Bounds on the magnetization curve of the spin-1/2 Heisenberg antiferromagnet on a bond-depleted checkerboard lattice, J = (1, 1, 3/4)

Spins 1/2 sit on an infinite checkerboard lattice with 1/3 of its bonds removed. Its 2D cell has four sites (A1, A2, B1, B2), and B2(0,−1) is B2 shifted by (0,−1) cells. Each cell's eight bonds form three symmetry classes:
class 1, J₁ = 1: A1–B1, A1–B2, A2–B1, A2–B2(0,−1) (making chains)
class 2, J₂ = 1: A1–A2(−1,0), A1–A2(−1,1) (making chains)
class 3, J₃ = 3/4: B1–B1(1,0), B2–B2(1,0) (making chains)
H = Σ J Sᵢ·Sⱼ − h Σ Sᶻᵢ counts each bond once, with ħ = 1. Bound the ground-state energy per site e at every h ≥ 0, and the field h* at which all spins become polarized.

Decimal bounds and ranges are rounded outwards (lower ends down, upper ends up). Gaps and the trial energy's size come from the rounded bounds.

Let c₁, c₂, c₃ be the mean of ⟨S·S⟩ over each class, and m that of ⟨Sᶻ⟩, which by site letter is m = (1/2)m(A) + (1/2)m(B). Then e = c₁ + (1/2)c₂ + (3/8)c₃ − hm. A piece with total spin T has Tᶻ ≤ T, so any rising line under its levels, plotted against T, is an operator inequality in Tᶻ. Averaged over the piece's symmetry copies, it holds for these means in any state. S₁, S₂, … are a piece's spins as listed, and a sum of spins shares its letter with its quantum number.

The bond A1–B1 has levels −3/4, 1/4 at T = 0, 1, so c₁ ≥ max[−3/4, m(A) + m(B) − 3/4].
The bond A1–A2(−1,0) likewise gives c₂ ≥ max[−3/4, 2m(A) − 3/4].
The bond B1–B1(1,0) likewise gives c₃ ≥ max[−3/4, 2m(B) − 3/4].
(a) On the square {A1, B1(−1,0), B1, A2(−1,0)} (opposite corners first), K = S₁+S₂, L = S₃+S₄ and T = K+L give K·L = (1/2)T(T+1) − (1/2)L(L+1) − (1/2)K(K+1). Its lowest level for each T is −2, −1, 1 at T = 0, 1, 2, and Tᶻ averages to 2m(A) + 2m(B). So
  2c₁ + c₂ + c₃ ≥ max[−2, 2m(A) + 2m(B) − 2, 4m(A) + 4m(B) − 3].
(b) On the four-arm star {A1, B1, B2, A2(−1,0), A2(−1,1)}, K = S₂+S₃+S₄+S₅ and T = S₁+K give S₁·K = (1/2)T(T+1) − (1/2)K(K+1) − 3/8. Its lowest level for each T is −1, −3/2, 1 at T = 1/2, 3/2, 5/2, and Tᶻ averages to 3m(A) + 2m(B). So
  2c₁ + 2c₂ ≥ max[−3/2, (15/2)m(A) + 5m(B) − 21/4].
(c) The four-arm star {B1, A1, A2, B1(1,0), B1(−1,0)} has the levels of (b), and Tᶻ averages to 2m(A) + 3m(B). So
  2c₁ + 2c₃ ≥ max[−3/2, 5m(A) + (15/2)m(B) − 21/4].
(d) On the two-arm star {A1, B1, B2}, K = S₂+S₃ and T = S₁+K give S₁·K = (1/2)T(T+1) − (1/2)K(K+1) − 3/8. Its lowest level for each T is −1, 1/2 at T = 1/2, 3/2, and Tᶻ averages to m(A) + 2m(B). So
  2c₁ ≥ max[−1, (3/2)m(A) + 3m(B) − 7/4].

Minimizing e under these, with c₁ ≤ 1/4, c₂ ≤ 1/4, c₃ ≤ 1/4, |m(A)| ≤ 1/2 and |m(B)| ≤ 1/2, gives a broken line:
h | optimal c₁, c₂, c₃ | optimal m(A), m(B) | e ≥
0 to 7/4 | −1/2, −1/4, −1/4 | 0, 1/4 | −23/32 − (1/8)h
7/4 to 21/10 | −2/7, −13/28, −1/28 | 1/7, 9/28 | −17/32 − (13/56)h
21/10 to 5/2 | −1/4, −1/2, −1/24 | 1/8, 17/48 | −33/64 − (23/96)h
5/2 to 23/6 | −1/4, −5/12, −1/12 | 1/6, 1/3 | −47/96 − (1/4)h
above 23/6 | 1/4, 1/4, 1/4 | 1/2, 1/2 | 15/32 − (1/2)h
As e is concave in h, and its slope is at least −1/2, only the corners need proof, each by a positive combination of the inequalities:
  h = 0: e = (1/2)(c₁ + c₂) + (3/8)(c₁ + c₃) + (1/8)c₁ ≥ −3/8 − 9/32 − 1/16 = −23/32
  h = 7/4: e = (1/8)(c₁ − m(A) − m(B)) + (3/8)(2c₁ + c₂ + c₃ − 2m(A) − 2m(B)) + (1/8)(c₁ + c₂) ≥ −3/32 − 3/4 − 3/32 = −15/16
  h = 21/10: e = (3/40)(c₂ − 2m(A)) + (3/8)(2c₁ + c₂ + c₃ − 2m(A) − 2m(B)) + (1/20)(c₁ + c₂) + (1/20)(4c₁ − 3m(A) − 6m(B)) ≥ −9/160 − 3/4 − 3/80 − 7/40 = −163/160
  h = 5/2: e = (1/6)(c₂ − 2m(A)) + (1/24)(c₃ − 2m(B)) + (1/3)(2c₁ + c₂ + c₃ − 2m(A) − 2m(B)) + (1/12)(4c₁ − 3m(A) − 6m(B)) ≥ −1/8 − 1/32 − 2/3 − 7/24 = −107/96
  h = 23/6: e = (2/3)(c₁ − m(A) − m(B)) + (1/2)(c₂ − 2m(A)) + (3/8)(c₃ − 2m(B)) + (1/12)(4c₁ − 3m(A) − 6m(B)) ≥ −1/2 − 3/8 − 9/32 − 7/24 = −139/96

Trial states give upper bounds. In the cone state the spins have azimuth 0° at A1, 0° at A2, 180° at B1, 180° at B2, advancing by 180° and 0° per cell along the axes, and one polar angle θ. So e ≤ −(15/32) sin²θ + (15/32) cos²θ − (1/2)h cos θ, which is least at cos θ = (4/15)h, up to 1.
State 1 has all spins up: c₁ = 1/4, c₂ = 1/4, c₃ = 1/4 and m = 1/2, so e ≤ 15/32 − (1/2)h.

The pieces are added one at a time below. Gaps are relative to 0.468, the size of the trial energy at h = 0. The last column is what the inequalities allow once e is at most the trial energy, before that is rounded.
h | e ≥ from bonds | with (a) | with (b) | with (c) | with (d) | e ≤ | gap | m over its saturated value
0 | −1.407 | −1.032 | −0.938 | −0.750 | −0.719 | −0.468 (cone) | 54% | ≤ 0.52
1 | −1.407 | −1.032 | −0.938 | −0.844 | −0.844 | −0.535 (cone) | 66% | ≤ 0.65
2 | −1.407 | −1.032 | −1.000 | −1.000 | −0.996 | −0.735 (cone) | 56% | 0.01 to 0.78
3 | −1.407 | −1.282 | −1.250 | −1.250 | −1.240 | −1.068 (cone) | 37% | 0.23 to 0.91

Above h = 23/6 the lower bound equals the polarized state's energy, so h* ≤ 23/6. The cone is lower than that state up to h = 15/4. Small tilts εu, with u = 4, 4, −3, −3 on A1, A2, B1, B2 and reversed with each step along the first axis, do better. As Σ(uᵢ − uⱼ)² is 196, 128 and 72 by class, they change a cell's energy by ε²/2 times hΣSᵢuᵢ² − ΣJSᵢSⱼ(uᵢ − uⱼ)² = 25h − 189/2, which is negative for h < 189/50. So 3.780 ≤ h* ≤ 3.834.